The best order of 9 unequal ions on a ring

9 classical particles move on a circle of radius 1: 3 of kind A (charge q = 1), 3 of kind B (charge q = 2), 1 of kind C (charge q = 4), 1 of kind D (charge q = 6) and 1 of kind E (charge q = 9). A pair at chord distance r adds qq′/r. Find the order in the ground state, and enclose its energy E₀.

Bounds, including the cost of other orders, are rounded outwards (lower ones down, upper ones up), and the closest rival's energy down and its slack up. Percentages come from the printed bounds.

Clusters first. Each pair is best off diametrically opposite, which gives AA 3 × 0.5, AB 9 × 1, AC 3 × 2, AD 3 × 3, AE 3 × 4.5, BB 3 × 2, BC 3 × 4, BD 3 × 6, BE 3 × 9, CD 1 × 12, CE 1 × 18, DE 1 × 27. So E₀ ≥ 159. The sum of a triple's three such pair energies has the minimum (certified as below) AAA 1.732 (×1), AAB 2.859 (×9), AAC 5.032 (×3), AAD 7.158 (×3), AAE 10.305 (×3), ABB 4.569 (×9), ABC 7.859 (×9), ABD 11.073 (×9), ABE 15.824 (×9), ACD 18.665 (×3), ACE 26.573 (×3), ADE 37.140 (×3), BBB 6.928 (×1), BBC 11.437 (×3), BBD 15.816 (×3), BBE 22.265 (×3), BCD 24.912 (×3), BCE 34.671 (×3), BDE 46.755 (×3), CDE 65.133 (×1). Each pair lies in 7 triples, and dividing the total by 7 gives E₀ ≥ 176.51. The 126 clusters of 4, divided by 21, give 190.58. The 126 clusters of 5, divided by 35, give 202.83.

In a fixed cyclic order a pair's angle θ stays between 0 and 2π, and with r = 2 sin(θ/2) its energy has a second derivative of at least (1/8)qq′. Under shifts δ with Σqδ = 0, the pairs' Taylor terms ½ × (1/8)qq′(δ − δ′)² add up to (7/4)Σqδ², as Σq = 28. So trial angles with net torques G (per radian) bound their whole order by E ≥ E_trial − Σ (1/7)G²/q. Take ABBDACBAE at 0, 27.5, 60.4, 109.7, 152.3, 188.4, 230.5, 258.3, 309.2 degrees. For each later particle, a row gives the distance, the pair energy and the torque on that particle, each calculated from the angles.
A₁ | 0.475, 4.207233, 8.5968 | 1.006, 1.987993, 1.7079 | 1.635, 3.669062, 1.2917 | 1.942, 0.514972, 0.0635 | 1.995, 2.005386, −0.0736 | 1.809, 1.105638, −0.2607 | 1.551, 0.644749, −0.2625 | 0.858, 10.491097, −11.0471
B₂ | 0.566, 7.062683, 11.9599 | 1.315, 9.127207, 5.2314 | 1.772, 1.128409, 0.295 | 1.972, 4.056214, 0.3412 | 1.96, 2.040973, −0.2076 | 1.807, 1.107009, −0.2628 | 1.263, 14.255104, −8.7548
B₃ | 0.834, 14.385933, 15.6746 | 1.437, 1.391337, 0.673 | 1.798, 4.450408, 1.0853 | 1.993, 2.007487, 0.0869 | 1.976, 1.012326, −0.0797 | 1.65, 10.90759, −3.7343
D₄ | 0.727, 8.258747, 10.5913 | 1.268, 18.925775, 11.5408 | 1.739, 6.900558, 1.96 | 1.925, 3.116262, 0.438 | 1.971, 27.395702, −2.3537
A₅ | 0.62, 6.454802, 9.9035 | 1.261, 1.585601, 0.9755 | 1.597, 0.626068, 0.2359 | 1.96, 4.593007, 0.4693
C₆ | 0.718, 11.1364, 14.4679 | 1.146, 3.491246, 2.4976 | 1.739, 20.701673, 5.8801
B₇ | 0.48, 4.162711, 8.4104 | 1.268, 14.194331, 8.6556
A₈ | 0.859, 10.471855, 11.002
particle | G | slack
A₁ | −0.016 | 3.7×10⁻⁵
B₂ | −0.0055 | 2.2×10⁻⁶
B₃ | −0.038 | 0.00010
D₄ | 0.0213 | 1.1×10⁻⁵
A₅ | 0.0386 | 0.00021
C₆ | −0.0484 | 8.4×10⁻⁵
B₇ | −0.044 | 0.00014
A₈ | −0.0251 | 9.0×10⁻⁵
E₉ | 0.1171 | 0.00022
The rows' pair energies sum to 24.62613 + 38.777599 + 34.155081 + 64.597044 + 13.259478 + 35.329319 + 18.357042 + 10.471855. The minimum for ABBDACBAE is therefore in [239.57265, 239.57355].

trial for ABBDACBAE | lower | upper | gap/E₀
equal spacing | 174 | 244 | 29%
equilibrium rounded to 5° | 234.3 | 239.9 | 2.3%
equilibrium rounded to 1° | 239.46 | 239.59 | 0.054%
equilibrium rounded to 0.1° | 239.57265 | 239.57355 | 0.00038%
Measured from the final upper bound, the cluster bounds leave 34%, 26%, 20% and 15%.

The closest rival, ABADBCBAE, taken at 0, 27.5, 54.4, 96, 145.9, 188.4, 230.4, 258.2, 309.2, has the torques 0.004, −0.032, −0.007, 0.102, −0.078, −0.034, 0.053, 0.022, −0.031, so it can't go below its energy less its slack, 239.6043 − 0.0011 = 239.6032. Certifying all 560 orders (up to rotation and reflection) at their equilibria, in interval arithmetic, took 1.7 s. The table has the lowest 14 and the highest two.
rank | order | spacings, each to the nearest degree | E, at least
1 | ABBDACBAE | 27, 33, 49, 43, 36, 42, 28, 51, 51 | 239.57344
2 | ABADBCBAE | 27, 27, 42, 50, 43, 42, 28, 51, 51 | 239.6042
3 | ABCBADBAE | 28, 42, 41, 27, 41, 50, 28, 51, 51 | 239.6486
4 | ABBCADBAE | 27, 32, 41, 36, 43, 50, 28, 51, 51 | 239.6509
5 | ABADACBBE | 27, 27, 42, 43, 36, 42, 34, 59, 51 | 239.6518
6 | ABBEABCAD | 27, 33, 59, 51, 28, 42, 36, 43, 41 | 239.6548
7 | AACBDBBAE | 22, 35, 43, 50, 49, 33, 27, 51, 50 | 239.6643
8 | ABBDABCAE | 27, 33, 49, 41, 27, 42, 37, 52, 51 | 239.6715
9 | ABADBBCAE | 27, 27, 42, 49, 33, 42, 37, 52, 51 | 239.681
10 | ABBDACABE | 27, 33, 49, 43, 36, 35, 27, 59, 51 | 239.691
11 | AADBBCBAE | 22, 42, 49, 33, 41, 42, 28, 51, 51 | 239.701
12 | ABCABDBAE | 28, 42, 34, 26, 49, 50, 28, 51, 51 | 239.710
13 | ABCBADABE | 28, 42, 41, 27, 41, 42, 28, 60, 51 | 239.711
14 | ABBCADABE | 27, 32, 41, 36, 43, 42, 28, 60, 51 | 239.711
559 | AAABBCEDB | 19, 18, 24, 31, 41, 72, 82, 48, 25 | 242.27
560 | AAABBDECB | 18, 18, 24, 31, 49, 82, 72, 41, 24 | 242.29
The first equilibrium's energy is at most 239.57345. So 239.57344 ≤ E₀ ≤ 239.57345, and the ground state is ABBDACBAE. Any inequivalent order costs at least 0.030 more, about 0.013% of E₀.